Order of two Bloch levels at H in a body-centred cubic lattice with space group Im3̄

A particle in the infinite continuum has H = −∇² + V, with

V = −0.3 C₁ − 0.4 C₂ + 0.1 C₃
C₁ = cos(x + y) + cos(x − y) + cyclic
C₂ = cos 2x + cos 2y + cos 2z
C₃ = cos(3x + y) + cos(3x − y) + cyclic

Lengths are in units of a/2π and energies of (2πħ/a)²/2m, for a cube of side a. Reciprocal vectors G = (h, j, l) have integer entries with h + j + l even, and |G|² = h² + j² + l².

At Bloch vector k = (1, 0, 0), sector A is even under (x, y, z) → (−x, y, z) and (z, −x, −y). Sector B is even under (x, −y, z) and (x, y, −z), and odd under (−x, y, z). Bound their lowest levels, E_A and E_B, and Δ = E_B − E_A. “+ cyclic” adds the two images, under x → y → z → x, of all the terms before it in its sum.

Bounds are rounded outwards (lower ones down, upper ones up). Percentages, and bounds on Δ for this V, come from the printed numbers.

Term by term V ≥ −(0.3×6 + 0.4×3 + 0.1×6) = −3.6, and subdividing the cell proves V ≥ v = −2.41.

Sector A has symmetrized waves of kinetic energy 1, 3, 5, …, of which eleven are needed.

function | kinetic energy t | mean square
f₁ = cos x + cos y + cos z | 1 | 3/2
f₂ = cos x cos y cos z | 3 | 1/8
f₃ = cos(2x + y) + cos(2x − y) + cyclic | 5 | 3
f₄ = cos(2x + z) + cos(2x − z) + cyclic | 5 | 3
f₅ = cos 3x + cos 3y + cos 3z | 9 | 3/2
f₆ = cos 2x cos 2y cos z + cyclic | 9 | 3/8
f₇ = cos 3x cos y cos z + cyclic | 11 | 3/8
f₈ = cos(3x + 2y) + cos(3x − 2y) + cyclic | 13 | 3
f₉ = cos(4x + y) + cos(4x − y) + cyclic | 17 | 3
f₁₀ = cos(4x + z) + cos(4x − z) + cyclic | 17 | 3
f₁₁ = cos 4x cos 2y cos z + cyclic | 21 | 3/8

C₁f₁ = 2 f₁ + 6 f₂ + (1/2) f₃ + (1/2) f₄
C₂f₁ = (1/2) f₁ + (1/2) f₃ + (1/2) f₄ + (1/2) f₅
C₃f₁ = (1/2) f₃ + f₅ + 2 f₇ + (1/2) f₈ + (1/2) f₉
Vf₁ = −0.8 f₁ − 1.8 f₂ − 0.3 f₃ − 0.35 f₄ − 0.1 f₅ + 0.2 f₇ + 0.05 f₈ + 0.05 f₉
C₁f₂ = (1/2) f₁ + (1/4) f₃ + (1/4) f₄ + (1/2) f₆
C₂f₂ = (3/2) f₂ + (1/2) f₇
C₃f₂ = (1/4) f₄ + (1/2) f₆ + (1/4) f₁₀ + (1/2) f₁₁
Vf₂ = −0.15 f₁ − 0.6 f₂ − 0.075 f₃ − 0.05 f₄ − 0.1 f₆ − 0.2 f₇ + 0.025 f₁₀ + 0.05 f₁₁

So f₁ has energy θ = 1 − 0.8 = 0.2, and squared couplings (after normalization) w₂ = 1.8²/12 = 0.27, w₃ = 0.3²×2 = 0.18, w₄ = 0.35²×2 = 0.245, w₅ = 0.1² = 0.01, w₇ = 0.2²/4 = 0.01, w₈ = 0.05²×2 = 0.005 and w₉ = 0.05²×2 = 0.005. Orthogonal to f₁ and f₂, H ≥ t + v ≥ 5 − 2.41 = 2.59. So E = −0.118 is a lower bound if the Schur complement of H − E on f₁ and f₂ is nonnegative. Each other function lowers that by at most the product of its couplings over t + v − E, which leaves 3/2 × [[a, b], [b, c]], with
a = 0.318 − 0.425/2.708 − 0.01/6.708 − 0.01/8.708 − 0.005/10.708 − 0.005/14.708 ≥ 0.1576
c = 1259/6000 − 0.01625/2.708 − 0.0025/6.708 − 0.01/8.708 − 0.00125/14.708 − 0.000625/18.708 ≥ 0.2021
|b| = |−0.15 − 0.08/2.708 + 0.01/8.708| ≤ 0.1784
As a > 0 and ac ≥ b², E_A ≥ −0.118. From above, f₁ + u f₂ has energy (0.2 − 0.3 u + 0.2 u²)/(1 + (1/12) u²), and u = 0.78 gives E_A ≤ 0.084.

Sector B starts at t = 1, 3, 5, …, of which 20 are needed.

function | t | mean square
g₁ = sin x | 1 | 1/2
g₂ = sin x cos y cos z | 3 | 1/8
g₃ = sin 2x cos y | 5 | 1/4
g₄ = sin 2x cos z | 5 | 1/4
g₅ = sin x cos 2y | 5 | 1/4
g₆ = sin x cos 2z | 5 | 1/4
g₇ = sin 3x | 9 | 1/2
g₈ = sin 2x cos 2y cos z | 9 | 1/8
g₉ = sin 2x cos y cos 2z | 9 | 1/8
g₁₀ = sin x cos 2y cos 2z | 9 | 1/8
g₁₁ = sin 3x cos y cos z | 11 | 1/8
g₁₂ = sin x cos 3y cos z | 11 | 1/8
g₁₃ = sin x cos y cos 3z | 11 | 1/8
g₁₄ = sin 2x cos 3z | 13 | 1/4
g₁₅ = sin 4x cos y | 17 | 1/4
g₁₆ = sin 4x cos z | 17 | 1/4
g₁₇ = sin x cos 4y | 17 | 1/4
g₁₈ = sin 4x cos 2y cos z | 21 | 1/8
g₁₉ = sin 2x cos y cos 4z | 21 | 1/8
g₂₀ = sin x cos 4y cos 2z | 21 | 1/8

C₁g₁ = 2 g₂ + g₃ + g₄
C₂g₁ = −(1/2) g₁ + g₅ + g₆ + (1/2) g₇
C₃g₁ = −g₃ + 2 g₁₂ + g₁₄ + g₁₅
Vg₁ = 0.2 g₁ − 0.6 g₂ − 0.4 g₃ − 0.3 g₄ − 0.4 g₅ − 0.4 g₆ − 0.2 g₇ + 0.2 g₁₂ + 0.1 g₁₄ + 0.1 g₁₅
C₁g₂ = (1/2) g₁ + (1/2) g₃ + (1/2) g₄ + (1/2) g₅ + (1/2) g₆ + (1/2) g₈ + (1/2) g₉ + (1/2) g₁₀
C₂g₂ = (1/2) g₂ + (1/2) g₁₁ + (1/2) g₁₂ + (1/2) g₁₃
C₃g₂ = −(1/2) g₄ + (1/2) g₅ − (1/2) g₈ + (1/2) g₉ + (1/2) g₁₀ + (1/2) g₁₆ + (1/2) g₁₇ + (1/2) g₁₈ + (1/2) g₁₉ + (1/2) g₂₀
Vg₂ = −0.15 g₁ − 0.2 g₂ − 0.15 g₃ − 0.2 g₄ − 0.1 g₅ − 0.15 g₆ − 0.2 g₈ − 0.1 g₉ − 0.1 g₁₀ − 0.2 g₁₁ − 0.2 g₁₂ − 0.2 g₁₃ + 0.05 g₁₆ + 0.05 g₁₇ + 0.05 g₁₈ + 0.05 g₁₉ + 0.05 g₂₀

Here θ = 1 + 0.2 = 1.2, and w₂ = 0.6²/4 = 0.09, w₃ = 0.4²/2 = 0.08, w₄ = 0.3²/2 = 0.045, w₅ = 0.4²/2 = 0.08, w₆ = 0.4²/2 = 0.08, w₇ = 0.2² = 0.04, w₁₂ = 0.2²/4 = 0.01, w₁₄ = 0.1²/2 = 0.005 and w₁₅ = 0.1²/2 = 0.005. Keeping g₁ and g₂, with E = 0.915 below 5 − 2.41:
a = 0.285 − 0.285/1.675 − 0.04/5.675 − 0.01/7.675 − 0.005/9.675 − 0.005/13.675 ≥ 0.1056
c = 0.47125 − 0.0475/1.675 − 0.015/5.675 − 0.03/7.675 − 0.0025/13.675 − 0.001875/17.675 ≥ 0.436
|b| = |−0.15 − 0.11/1.675 + 0.01/7.675| ≤ 0.2144
As a > 0 and ac ≥ b², E_B ≥ 0.915. From above, g₁ + u g₂ has energy (1.2 − 0.3 u + 0.7 u²)/(1 + 0.25 u²), and u = 0.36 gives E_B ≤ 1.146.

So far 0.831 ≤ Δ ≤ 1.264, which already puts A lower. Now let P project on a sector's n functions of least kinetic energy, listed above or not. Ritz's upper bound ignores the rest. Schur's lower bound keeps the couplings to them, but lowers V to −2.41 among them. Aronszajn's lowers W = V + 2.41 ≥ 0 to WP(PWP)⁻¹PW, and also bounds the second level, which Temple's inequality needs.

sector | n | Ritz (upper) | Schur | Aronszajn | Temple | (upper − best lower)/splitting | time
A | 1 | 0.20 | −0.27 | −0.19 | −0.78 | 36% | 4 ms
A | 4 | −0.0373 | −0.0443 | −0.0438 | −0.0567 | 0.60% | 4 ms
A | 9 | −0.04240 | −0.04259 | −0.04258 | −0.04350 | 0.017% | 5 ms
A | 20 | −0.0425608 | −0.0425630 | −0.0425629 | −0.0425832 | 0.00020% | 5 ms
B | 1 | 1.20 | 0.44 | 0.48 | no bound | 67% | 5 ms
B | 6 | 1.046 | 1.030 | 1.030 | 0.991 | 1.5% | 4 ms
B | 17 | 1.03430 | 1.03410 | 1.03410 | 1.03277 | 0.019% | 6 ms
B | 38 | 1.0341392 | 1.0341337 | 1.0341338 | 1.0340607 | 0.00050% | 10 ms

Hence 1.0766946 ≤ Δ ≤ 1.0767021, and A is lower. Among all the levels at this k (uncertified), E_A is band 1 and E_B is shared by bands 2 to 4.

First-order perturbation theory gives Δ = 1. Second order gives 0.2 − 0.27/2 − 0.425/4 − 0.01/8 − 0.01/10 − 0.005/12 − 0.005/16 ≈ −0.0442 for A, which is provably too low, by about 0.15% of |Δ|. For B it gives 1.2 − 0.09/2 − 0.285/4 − 0.04/8 − 0.01/10 − 0.005/12 − 0.005/16 ≈ 1.0770, which is provably too high, by about 4.0% of |Δ|.

By Hellmann–Feynman, ⟨C⟩ is a level's slope in that term's amplitude. The means in the converged states are uncertified, and the last column is proved.

term | mean in f₁ | in state A | in g₁ | in state B | Δ without the term
C₁ | 2 | 3.13 | 0 | 0.81 | [0.385, 0.386]
C₂ | 1/2 | 0.90 | −1/2 | −0.19 | [0.637, 0.638]
C₃ | 0 | 0.28 | 0 | −0.15 | [1.12, 1.13]